Free energy of the hard-core lattice gas on the hyperkagome lattice

The infinite hyperkagome lattice has sites A to F in each cell (x,y,z). The bonds are A–B(1,0,0), A–C, A–D, A–F(0,0,−1), B–C, B–E, B–F(−1,0,−1), C–D, C–E, D–E(0,−1,0), D–F, E–F(0,1,0) and their translates, where a bare letter means cell 0. Each site holds n = 0 or 1 particles. The Boltzmann weight has a factor (1 − nᵢnⱼ) for each bond and 2^nᵢ for each site. Z sums these weights on a box of N sites with free boundaries. Bound p = lim (ln Z)/N, which is −βf per site.

Bounds are rounded outwards (lower ones down, upper ones up). Gaps and percentages come from the printed numbers.

Give the states 0, 1 independent probabilities (1, 0) on A, B, D and E; (1/3, 2/3) on C and F, which breaks no exclusion. By Gibbs–Bogoliubov, p is at least any state's entropy plus its mean log weight, here 0.2122 + (2/9) ln 2, so p ≥ 0.3662.

Order the sites by z, then y, then x, then letter, and write the weight as a product of one factor W per site, which depends on that site and on a few earlier ones, its shield. Summing over the last site turns its W into a number R(shield), and so on backwards, so each site multiplies Z by between min R and max R. Moving a positive factor from some sites in one W to their translates in another leaves p unchanged, and can make R more even. Each site is numbered 0, and its shield 1, 2, … is the first k of its list, but always includes those before the semicolon, with which it interacts.
A: F(0,0,−1); E(0,−1,0), A(−1,0,0), F(−1,0,−1), E(1,−1,0), F(1,0,−1), F(0,1,−1), F(1,1,−1), F(−1,1,−1), F(−1,0,0)
B: A(−1,0,0), F(−1,0,−1); A, E(0,−1,0), F(0,1,−1), F(−1,1,−1), E(−1,0,0), F(−1,0,0), F(0,2,−1), F(1,1,−1)
C: B, A; E(0,−1,0), F(0,1,−1), F(−1,1,−1), F(−1,0,0), E(−1,0,0), F(0,2,−1), F(1,1,−1), E(1,−1,0)
D: C, A, E(0,−1,0); F(−1,0,0), F(−1,−1,0), E(1,−1,0), F(0,−1,0), F(1,−1,0), F(1,0,−1), F(−2,0,0)
E: C, B; F(0,1,−1), F(−1,1,−1), E(−1,0,0), F(0,2,−1), F(−1,0,0), F(1,1,−1), F(−1,2,−1), F(1,2,−1)
F: D, E(0,−1,0); F(−1,0,0), F(−1,−1,0), E(1,−1,0), F(0,−1,0), E, F(1,−1,0), F(1,0,−1), F(−2,0,0)
States that break an exclusion within the shield cannot occur, and are left out.

With nothing moved, only the sites that interact with site 0 matter.
A: W = (1 − n₀n₁) · 2^n₀, so R(0) = 1 + 2 = 3, R(1) = 1.
B: With the exclusion already obeyed on 1–2, W = (1 − n₀n₁)(1 − n₀n₂) · 2^n₀, so R(00) = 1 + 2 = 3, R(01) = R(10) = 1.
C: W = (1 − n₀n₁)(1 − n₀n₂) · 2^n₀, so R(00) = 1 + 2 = 3, R(01) = R(10) = R(11) = 1.
D: With the exclusion already obeyed on 1–2, W = (1 − n₀n₁)(1 − n₀n₂)(1 − n₀n₃) · 2^n₀, so R(000) = 1 + 2 = 3, and otherwise R = 1.
E: With the exclusion already obeyed on 1–2, W = (1 − n₀n₁)(1 − n₀n₂) · 2^n₀, so R(00) = 1 + 2 = 3, R(01) = R(10) = 1.
F: With the exclusion already obeyed on 1–2, W = (1 − n₀n₁)(1 − n₀n₂) · 2^n₀, so R(00) = 1 + 2 = 3, R(01) = R(10) = 1.
Hence 1 × 1 × 1 × 1 × 1 × 1 ≤ e^(6p) ≤ 3 × 3 × 3 × 3 × 3 × 3, and 0.000 ≤ p ≤ 1.099.

At k = 1, move factors from 1 of A to 0 of F; 1 of B to 0 of A; 2 of B to 0 of F; 1 of D to 0 of C; 2 of E to 0 of B; 1 of E to 0 of C; 1 of F to 0 of D and 2 of F to 0 of E.
A: W = (1 − n₀n₁) · 2^(n₀ + n₁) · (6/11)^n₀, so R(0) = 1 + 12/11 = 23/11, R(1) = 2.
B: With the exclusion already obeyed on 1–2, W = (1 − n₀n₁)(1 − n₀n₂) · 2^n₀ · (11/6)^(n₁ + n₂) · (3/7)^n₀, so R(00) = 1 + 6/7 = 13/7, R(01) = R(10) = 11/6.
C: W = (1 − n₀n₁)(1 − n₀n₂) · 2^n₀ · (3/7)^(2n₀), so R(00) = 1 + 18/49 = 67/49, R(01) = R(10) = R(11) = 1.
D: With the exclusion already obeyed on 1–2, W = (1 − n₀n₁)(1 − n₀n₂)(1 − n₀n₃) · 2^n₀ · (7/3)^n₁ · (2/3)^n₀, so R(000) = R(100) = R(101) = 1 + 4/3 = 7/3, R(001) = R(010) = R(011) = 1.
E: With the exclusion already obeyed on 1–2, W = (1 − n₀n₁)(1 − n₀n₂) · 2^n₀ · (7/3)^(n₁ + n₂) · (2/3)^n₀, and R = 1 + 4/3 = 7/3 always.
F: With the exclusion already obeyed on 1–2, W = (1 − n₀n₁)(1 − n₀n₂) · (6/11)^n₀ · (3/2)^(n₁ + n₂), so R(00) = 1 + 6/11 = 17/11, R(01) = R(10) = 3/2.
Hence 2 × 11/6 × 1 × 1 × 7/3 × 3/2 ≤ e^(6p) ≤ 23/11 × 13/7 × 67/49 × 7/3 × 7/3 × 17/11, and 0.425 ≤ p ≤ 0.634.

Next, arbitrary moved factors are optimized for each side separately, the lower one by a local search. The upper bound is then the Markov entropy decomposition, which replaces the entropy per site by that of a site given its shield. Gaps are relative to Δ ≈ 0.538, the midpoint of the best bounds.
k | shield states | p ≥ | p ≤ | gap/Δ | time
1 | 21 | 0.520 | 0.566 | 8.6% | 0.1 s
2 | 23 | 0.520 | 0.566 | 8.6% | 0.1 s
3 | 40 | 0.525 | 0.546 | 3.9% | 0.1 s
4 | 76 | 0.5349 | 0.5415 | 1.2% | 0.2 s
6 | 304 | 0.5371 | 0.5393 | 0.41% | 0.3 s
8 | 1,216 | 0.5378 | 0.5390 | 0.22% | 2 s
10 | 4,864 | 0.53805 | 0.53869 | 0.12% | 28 s

The Bethe approximation, 0.5666, lies 5.2% of Δ above the best upper bound. At k = 6, the upper bound is 1.099 with nothing moved, 0.5655 with one-site factors, 0.5411 with pairs and 0.5393 with triples, as with all factors.

The local distribution that attains the k = 10 upper bound has, uncertified, ⟨nᵢ⟩ = 0.234, against 0.222 in the product state. With the weight 2^(nᵢ) changed to w^(nᵢ), the bounds on p are these.
w | product state ≥ | k = 6 ≥ | k = 6 ≤
5/4 | 0.270 | 0.43308 | 0.43406
3/2 | 0.305 | 0.4722 | 0.4736
5/3 | 0.326 | 0.4955 | 0.4972
2 | 0.366 | 0.5371 | 0.5393
5/2 | 0.417 | 0.5898 | 0.5928
3 | 0.462 | 0.6342 | 0.6381
5 | 0.597 | 0.7647 | 0.7715